Casimir bounds for spins 1 on a triakis tetrahedron

All 8 sites have spin s = 1. H = Σ J Sᵢ·Sⱼ over 18 bonds:
J = 1 on the path 1–2–…–8, 1–4, 1–7, 2–4, 2–6, 2–7, 2–8, 3–6, 4–6, 4–7, 5–7, 6–8
Bound E₀, the lowest of its 6561 energies, by splitting H into solvable pieces.

Bounds are rounded outwards (lower ones down, upper ones up). Gaps, the slack and its shares come from the printed numbers.

If H is a sum of pieces, E₀ is at least the sum of their lowest eigenvalues. S(A) sums the spins on the sites A, so S(A)² = Σ s(s+1) + 2Σ Sᵢ·Sⱼ. Two such spins of sizes a and b, coupled to c (written a ⊗ b → c), have S(A)·S(B) = [c(c+1) − a(a+1) − b(b+1)]/2. Images are under the 24 symmetries generated by (3 8)(4 7), (2 4)(5 8) and (1 3)(6 7).

Minimizing each bond, E₀ ≥ −18×1×(1 + 1) = −36. That would need S₂·S(1,3,4,6,7,8) = −6×2 = −12, below its minimum −7.

A star is a site with some of its neighbours. A linear program shares the couplings among stars:
  0.5 S₂·S(1,3,4,6,7,8) ≥ −0.5×1×(6 + 1) = −3.5; likewise S₄·S(1,2,3,5,6,7), S₆·S(2,3,4,5,7,8) and S₇·S(1,2,4,5,6,8)
  0.5 S₁·S(2,4,7) ≥ −0.5×1×(3 + 1) = −2; likewise S₃·S(2,4,6), S₅·S(4,6,7) and S₈·S(2,6,7)
Pairs in several pieces get their full J: 2×0.5 = 1 on 1–2, 2–4 (and pairs equivalent by symmetry). So E₀ ≥ −4×3.5 − 4×2 = −22. No weights do better: ⟨Sᵢ·Sⱼ⟩ = −4/3 on 1–2, 1–4, 1–7, 2–3, 2–8, 3–4, 3–6, 4–5, 5–6, 5–7, 6–8, 7–8; −1 on 2–4, 2–6, 2–7, 4–6, 4–7, 6–7 obeys all such inequalities at this energy. But it makes S(1,2,4,7)² = 8 + 2×(−3×4/3 − 3×1) = −6, below its minimum 0.

Adding triangles and tetrahedra:
  0.5 S₁·S(2,4,7) ≥ −0.5×1×(3 + 1) = −2; likewise S₃·S(2,4,6), S₅·S(4,6,7) and S₈·S(2,6,7)
  0.25 S(1,2,4,7)² ≥ 0; likewise S(2,3,4,6)², S(2,6,7,8)² and S(4,5,6,7)²
Pairs in several pieces get their full J: 2×0.5 = 1 on 1–2, 2–4 (and pairs equivalent by symmetry). Subtract the squares' s(s+1) terms, 4×2 = 8. So E₀ ≥ −4×2 − 8 = −16. Bicliques such as S(2,4)·S(1,3,6,7) gain nothing.

S(A)², S(B)² and S(A)·S(B) commute, so mixed pieces are solvable too, bonded or not:
  (2/5) S(1,3,5,8)·S(2,4,6,7) + (3/20) S(1,3,5,8)² + (1/4) S(2,4,6,7)² is least at 4 ⊗ 4 → 0: (2/5)×(−20) + (3/20)×20 + (1/4)×20 = 0
  (1/5) S₂·S(1,3,4,6,7,8) + (1/20) S(1,3,4,6,7,8)² is least at 1 ⊗ 2 → 1: (1/5)×(−3) + (1/20)×6 = −3/10 [4 images]
  −(2/15) S₁·S(3,5,6) + (1/30) S(3,5,6)² is least at 1 ⊗ 2 → 3: −(2/15)×2 + (1/30)×6 = −1/15 [12 images]
  −(1/10) S(1,2)·S(5,6) + (1/30) S(1,2)² + (1/30) S(5,6)² is least at 2 ⊗ 2 → 4: −(1/10)×4 + (1/30)×6 + (1/30)×6 = 0 [6 images]
Pairs in several pieces get their full J: 2/5 + 1/5 + 2×1/10 + 3×1/15 = 1 on 1–2; 3/10 + 2×1/10 + 2×1/15 − 1/10 − 4×2/15 = 0 on 1–3; 2/5 + 3×1/10 − 3×1/10 − 3×2/15 = 0 on 1–6; 1/2 + 2×1/5 + 2×1/10 − 1/10 = 1 on 2–4 (and pairs equivalent by symmetry). Subtract the squares' s(s+1) terms, (24/5)×2 = 48/5. So E₀ ≥ −4×3/10 − 12×1/15 − 48/5 = −58/5.

Any state's mean energy bounds E₀ from above. A collinear state with 2, 4, 6 down frustrates 1–7, 2–4, 2–6, 4–6, 5–7, 7–8 and gives −12×1 + 6×1 = −6. In a coupled state Sᵢ acts as gᵢS(A) (projection theorem), with g = 1 at first. Joining A to B adds the energy K times the product S(A)·S(B), where K = Σ J gᵢgⱼ over the bonds between them:
  Align S(1,3) to 2: g = 1/2.
  Align S(2,4) to 2: g = 1/2, inner bonds 1×1 = 1.
  Align S(5,8) to 2: g = 1/2.
  Align S(6,7) to 2: g = 1/2, inner bonds 1×1 = 1.
  S(1,3) with S(2,4), 2 ⊗ 2 → 0: product (0 − 6 − 6)/2 = −6, K = 4×1×(1/2)×(1/2) = 1, energy −6.
  S(5,8) with S(6,7), 2 ⊗ 2 → 0: product (0 − 6 − 6)/2 = −6, K = 4×1×(1/2)×(1/2) = 1, energy −6.
So E₀ ≤ 2×1 − 2×6 = −10, with S = 0.

method | certified E₀ | relative gap to −10.593
18 bonds | ≥ −36.000 | 240%
+ 244 stars | ≥ −22.000 | 108%
+ 21 triangles and tetrahedra | ≥ −16.000 | 51%
+ 67 bicliques | ≥ −16.000 | 51%
23 pieces as above | ≥ −11.600 | 9.5%
SDP, ⟨O†O⟩ ≥ 0 for O linear in the spins (4 moments, <0.1 s) | ≥ −14.001 | 32%
SDP, O quadratic (36 moments, <0.1 s) | ≥ −11.031 | 4.1%
collinear | ≤ −6.000 | 43%
coupled | ≤ −10.000 | 5.6%
diagonalization (blocks ≤ 280, <0.1 s) | −10.594 to −10.593 | 0

Uncertified ⟨Sᵢ·Sⱼ⟩, averaged over images, in one of the degenerate ground states (coupled state in brackets): −0.935 (−1.000) on 1–2, 0.104 (0.333) on 2–4. The last split's slack, −10.593 + 11.6 = 1.007, divides among its pieces by how far their means in that state (from unrounded correlations) exceed their minima:
piece | mean | minimum | share with images
−0.1 S(1,2)·S(5,6) + (1/30) S(1,2)² + (1/30) S(5,6)² | 0.088 | 0 | 52%
−(2/15) S₁·S(3,5,6) + (1/30) S(3,5,6)² | −0.0444 | −1/15 | 27%
0.2 S₂·S(1,3,4,6,7,8) + 0.05 S(1,3,4,6,7,8)² | −0.261 | −0.3 | 15%
0.4 S(1,3,5,8)·S(2,4,6,7) + 0.15 S(1,3,5,8)² + 0.25 S(2,4,6,7)² | 0.054 | 0 | 5%
Rounding makes the shares total 99%.

Diagonalization finds S = 1 for the ground state, not the coupled state's 0. It puts other total spins, led by 0, above −10.496, so at least 0.097 higher.